A donor in a parabolic wire

The confinement has ω_x = 0.25 and ω_y = 1. In effective atomic units and without spin, H = ½p² + 0.03125x² + ½y² − 1/r. Enclose E, the lowest level with odd parity under x → −x, odd parity under y → −y and even parity under z → −z, in the 3D continuum.

Bounds, including intermediate ones, are rounded outwards (lower ones down, upper ones up), and each ε up to which W ≥ 0 is proved is rounded down. Gaps and percentages come from the printed numbers.

Expanded, H = H₀ − 1/r with H₀ = ½p² + 0.03125x² + ½y². Its normal modes have Ω = 0.25 along x, with one quantum of 0.25 for the odd parity; Ω = 1 along y, with one quantum of 1 for the odd parity, and motion along z is free. So its spectrum in the sector starts at E₀ = 1.875.

Dropping the harmonic terms leaves the Coulomb level n = 3, so E ≥ −1/18. Giving 0.11p² to the attraction puts its level n = 3 at −(1/18)/0.22. Then H₀ − 0.11p² starts at 1.875·√0.78 ≥ 1.6559. Together, E ≥ 1.4033. From above, the trial function r² e^(−λr) with nℓ, abs(m) = 3d, 2 has ⟨H⟩ = 0.5λ² − (1/3)λ + 3.1875/λ², and λ = 1.7 gives E ≤ 1.9813.

To prove E ≥ ε, show that H − ε has no negative eigenvalue. For a share t of the kinetic energy, write H − ε = [t(p² + λ²)/2 − 1/r] + W. The bracket is diagonal in the Sturmians, which are Coulomb functions with the common exponent λ and ⟨1/r⟩ = 1. Its entries are tλn − 1, with n = radial nodes + ℓ + 1, so only the first few are negative. If W ≥ 0, then W ≥ WP(PWP)⁻¹PW for any projector P (Aronszajn), and with P on a few Sturmians that leaves a finite matrix. For one function φ, with w = ⟨s, Wφ⟩ on each Sturmian s, the determinant changes sign, so that one negative eigenvalue is lifted, if ⟨φ, Wφ⟩ + Σw²/(tλn − 1) < 0. Sturmians left out of a table have w = 0.

Take t = 0.16, λ = 1.8 and ε = 1.459. Then H₀ − 0.08p² starts at 1.875·√0.84 ≥ 1.7184. That is at least ε + tλ²/2 = 1.7182, so W ≥ 0. For the single Sturmian φ with nℓ, abs(m) = 3d, 2,
  Wφ = [4.536/r − 3.079 + 0.03125x² + ½y²]φ.
The table has each operator's element between s and φ at λ = 1. By scaling, w is their sum with the weights −3.079/1.8 ≈ −1.71056, 0.03125/1.8³ ≈ 0.00535837 and 0.5/1.8³ ≈ 0.0857339, plus 4.536 for s = φ.
s (nℓ, abs(m)) | overlap | x² | y² | w | tλn − 1 | w²/(tλn − 1)
3d, 2 | 3 | 18 | 18 | 1.044 | −0.136 | −8.014
4d, 2 | −√6/2 | −9√6 | −9√6 | 0.08683 | 0.152 | 0.04960
5d, 2 | 0 | 18√21/7 | 18√21/7 | 1.073 | 0.44 | 2.617
5g, 4 | 0 | 15 | −15 | −1.206 | 0.44 | 3.306
5g, 2 | 0 | −15√7/7 | −15√7/7 | −0.5164 | 0.44 | 0.6061
6d, 2 | 0 | −9√14/14 | −9√14/14 | −0.2191 | 0.728 | 0.06594
6g, 4 | 0 | −3√10/2 | 3√10/2 | 0.3813 | 0.728 | 0.1997
6g, 2 | 0 | 3√70/14 | 3√70/14 | 0.1633 | 0.728 | 0.03663
The last column and ⟨φ, Wφ⟩ = 1.044 add up to −0.089 < 0. That lifts the bracket's only negative entry, so E ≥ 1.459.

Now P takes all Sturmians with n ≤ N. The upper bound is Rayleigh–Ritz's in the same shells, with its own λ, and both are checked in interval arithmetic.
N | functions | λ | t | lower | upper | gap/binding | seconds, given λ
3 | 1 | 1.9 | 0.15 | 1.457 | 1.99 | 1.6 | 0.03
4 | 2 | 2.5 | 0.1 | 1.456 | 1.89 | 1.3 | 0.02
5 | 5 | 2 | 0.127 | 1.494 | 1.66 | 0.49 | 0.03
7 | 14 | 2.5 | 0.089 | 1.510 | 1.572 | 0.18 | 0.02
9 | 30 | 2.5 | 0.085 | 1.524 | 1.549 | 0.074 | 0.02
12 | 70 | 2.5 | 0.084 | 1.5320 | 1.5397 | 0.023 | 0.04
16 | 168 | 2.5 | 0.083 | 1.53605 | 1.53708 | 0.0030 | 0.1
22 | 440 | 3 | 0.062 | 1.536706 | 1.536772 | 2.0e-4 | 0.8
λ and t are only roughly tuned in each row, so a row can do worse than an earlier bound. The binding energy obeys 0.338228 ≤ E₀ − E ≤ 0.338294, and relative gaps use its lower end. The earlier lower bounds fall short of the best upper one by 471% (free atom), 39% (shared kinetic energy) and 23% (one-function projection).

Keeping only the lowest angular momenta, at N = 16 and the same λ, with t searched afresh:
max ℓ | its weight in ψ at N = 22 (uncertified) | lower | upper
2 | 0.7005 | 1.470 | 1.86
4 | 0.2264 | 1.506 | 1.625
6 | 0.0557 | 1.519 | 1.564
8 | 0.0131 | 1.5279 | 1.5452
10 | 0.0032 | 1.5326 | 1.5395

At N = 16 and λ = 2.5, a small t leaves more Sturmians with tλn < 1, and a large t makes W ≥ 0 fail sooner:
t | 1/(tλ) | W ≥ 0 is proved up to ε = | lower
0.008 | 50.0 | 1.8424 | none found
0.02 | 20.0 | 1.7936 | none found
0.05 | 8.00 | 1.6712 | 1.5324
0.083 | 4.82 | 1.5361 | 1.53605
0.16 | 2.50 | 1.2184 | 1.218

The best Ritz function's moments (uncertified), with the first trial's in brackets, are ⟨1/r⟩ ≈ 0.403 (0.567), ⟨x²⟩ ≈ 4.59 (2.08), ⟨y²⟩ ≈ 1.45 (2.08) and ⟨z²⟩ ≈ 2.85 (0.692).

Other levels, bounded the same way:
sector | level | lower | upper | level − E ≥ | ≤
even in x, even in y, even in z | 1 | −0.22477 | −0.22474 | −1.76155 | −1.76144
even in x, even in y, odd in z | 1 | 0.36884 | 0.36929 | −1.16794 | −1.16741
odd in x, even in y, even in z | 1 | 0.48167 | 0.48170 | −1.05511 | −1.05500

Varying a factor on the confining frequencies:
factor | E₀ | binding at least | at most
0.3 | 0.5625 | 0.20948 | 0.20949
0.7 | 1.3125 | 0.29294 | 0.29301
1 | 1.875 | 0.33822 | 0.33830
1.4 | 2.625 | 0.38751 | 0.38799